Effective mass along ∇x from the ground state's density, in an orthorhombic lattice with space group P2₁2₁2

In the infinite continuum, H = −∇² + (∇²√ρ)/√ρ has ground state √ρ, where

ρ = 1 − 0.35 C₁ + 0.25 C₂ − 0.35 C₃ + 0.7 C₄
C₁ = cos z
C₂ = cos x cos y
C₃ = cos y sin z
C₄ = sin x sin y sin z

The coordinates are the phases of the reciprocal basis vectors, in which ∇² = ∂x² + 0.75∂y² + 1.25∂z². For small k along ∇x the lowest band is φ|k|². Bound φ = m/m*, which is also a mean-field condensate's superfluid fraction at this density.

Bounds are rounded outwards (lower ones down, upper ones up). Percentages come from the printed numbers.

For periodic u, the state √ρ exp(iκ(x + u)) has energy κ²J, where J = ⟨ρ|∇(x + u)|²⟩ is a mean over the cell. The best u is exact to order κ², so φ = min J. Subdividing the cell proves 0.12 ≤ ρ ≤ 1.88, so φ ≥ 0.12. By Cauchy–Schwarz, any conserved current also gives a lower bound. A uniform one gives φ ≥ 1/⟨1/ρ⟩ ≥ 0.77, and straight streamlines (Leggett) the mean of each line's harmonic mean, φ ≥ 0.90. At fixed x, ρ averages to 1, so no u(x) improves on φ ≤ 1.

Any u has a residual r = ∇·ρ∇(x + u), and correcting it would lower J by exactly ⟨r (−∇·ρ∇)⁻¹ r⟩. Replacing ρ there by its extremes puts the minimum between J − R/0.12 and J − R/1.88, where R = ⟨r (−∇²)⁻¹ r⟩. These 14 waves are needed, with −∇²f = tf:

wave | t | mean square
f₁ = sin x cos y | 1.75 | 1/4
f₂ = cos x sin y sin z | 3 | 1/8
f₃ = sin x sin z | 2.25 | 1/4
f₄ = sin x cos y cos z | 3 | 1/8
f₅ = sin 2x | 4 | 1/2
f₆ = cos x sin 2y | 4 | 1/4
f₇ = sin 2y sin z | 4.25 | 1/4
f₈ = sin x cos 2y sin z | 5.25 | 1/8
f₉ = cos x sin y sin 2z | 6.75 | 1/8
f₁₀ = sin 2x cos 2y | 7 | 1/4
f₁₁ = cos 2x sin 2y sin z | 8.25 | 1/8
f₁₂ = sin 2x cos 2z | 9 | 1/4
f₁₃ = cos x sin 2y cos 2z | 9 | 1/8
f₁₄ = sin 2x cos 2y cos 2z | 12 | 1/8

∇x·∇C₁ = 0, ∇x·∇C₂ = −f₁, ∇x·∇C₃ = 0 and ∇x·∇C₄ = f₂. So u = 0 has r = −0.25 f₁ + 0.7 f₂ and R = 0.25²×(1/4)/1.75 + 0.7²×(1/8)/3 ≈ 0.02935, giving 0.755 ≤ φ ≤ 0.985, which gains nothing from below. Next vary u in f₁ and f₂.

−∇·(C₁∇f₁) = (7/4) f₄
−∇·(C₂∇f₁) = (1/2) f₅ + (7/8) f₁₀
−∇·(C₃∇f₁) = (1/2) f₃ + (5/4) f₈
−∇·(C₄∇f₁) = (3/8) f₇ − (7/8) f₁₁
−∇·(C₁∇f₂) = (17/8) f₉
−∇·(C₂∇f₂) = (11/16) f₇ + (19/16) f₁₁
−∇·(C₃∇f₂) = (5/8) f₆ − (5/4) f₁₃
−∇·(C₄∇f₂) = (1/4) f₅ − (7/16) f₁₀ − (9/16) f₁₂ + (3/4) f₁₄

With coefficients c₁ and c₂, J = 1 + 0.125 c₁ − 0.175 c₂ + 0.4375 c₁² + 0.375 c₂². Near its minimum, u = −0.14 f₁ + 0.23 f₂ has J ≈ 0.97066 and
r = −0.005 f₁ + 0.01 f₂ − 0.0245 f₃ − 0.08575 f₄ − 0.02275 f₅ + 0.0503125 f₆ − 0.00278125 f₇ − 0.06125 f₈ + 0.1710625 f₉ + 0.1010625 f₁₀ − 0.15403125 f₁₁ + 0.0905625 f₁₂ − 0.100625 f₁₃ − 0.12075 f₁₄.
Then R ≈ 0.00248 (its largest parts being 22% from f₉, 15% from f₁₀ and 14% from f₁₁), so 0.949 ≤ φ ≤ 0.970. The best u has the symmetry of ∇x·∇ρ, and all such waves up to a cutoff give:

symmetrized waves in u | J ≤ | φ ≥ | φ ≤ | width/(1 − φ) | time
6 with t ≤ 3 | 0.971 | 0.951 | 0.970 | 58% | 29 ms
14 with t ≤ 5.75 | 0.970 | 0.953 | 0.969 | 49% | 0.9 ms
31 with t ≤ 9 | 0.9680 | 0.9644 | 0.9677 | 10% | 1 ms
70 with t ≤ 16 | 0.96746 | 0.96649 | 0.96740 | 2.8% | 10 ms
158 with t ≤ 27.75 | 0.96732 | 0.96714 | 0.96731 | 0.52% | 3 ms
349 with t ≤ 47.75 | 0.967282 | 0.967261 | 0.967280 | 0.058% | 48 ms
495 with t ≤ 59.25 | 0.9672784 | 0.9672721 | 0.9672780 | 0.018% | 0.1 s

So 1.0338289 ≤ m*/m ≤ 1.0338353. Second order in ρ − 1 gives 1 − 0.02935, which is provably too high, by about 10% of 1 − φ. Along ∇y, φ lies in [0.9624, 0.9625], so that direction is heavier. Along ∇z, φ lies in [0.8805, 0.8807], so that direction is heavier.

Changing the modulation gives:

ρ | second order | certified φ
1 − 0.175 C₁ + 0.125 C₂ − 0.175 C₃ + 0.35 C₄ | 0.9927 | [0.9924, 0.9925]
1 + 0.25 C₂ − 0.35 C₃ + 0.7 C₄ | 0.9707 | [0.9685, 0.9686]
1 − 0.35 C₁ − 0.35 C₃ + 0.7 C₄ | 0.9796 | [0.9774, 0.9775]
1 − 0.35 C₁ + 0.25 C₂ + 0.7 C₄ | 0.9707 | [0.9681, 0.9682]
1 − 0.35 C₁ + 0.25 C₂ − 0.35 C₃ | 0.9911 | [0.9904, 0.9905]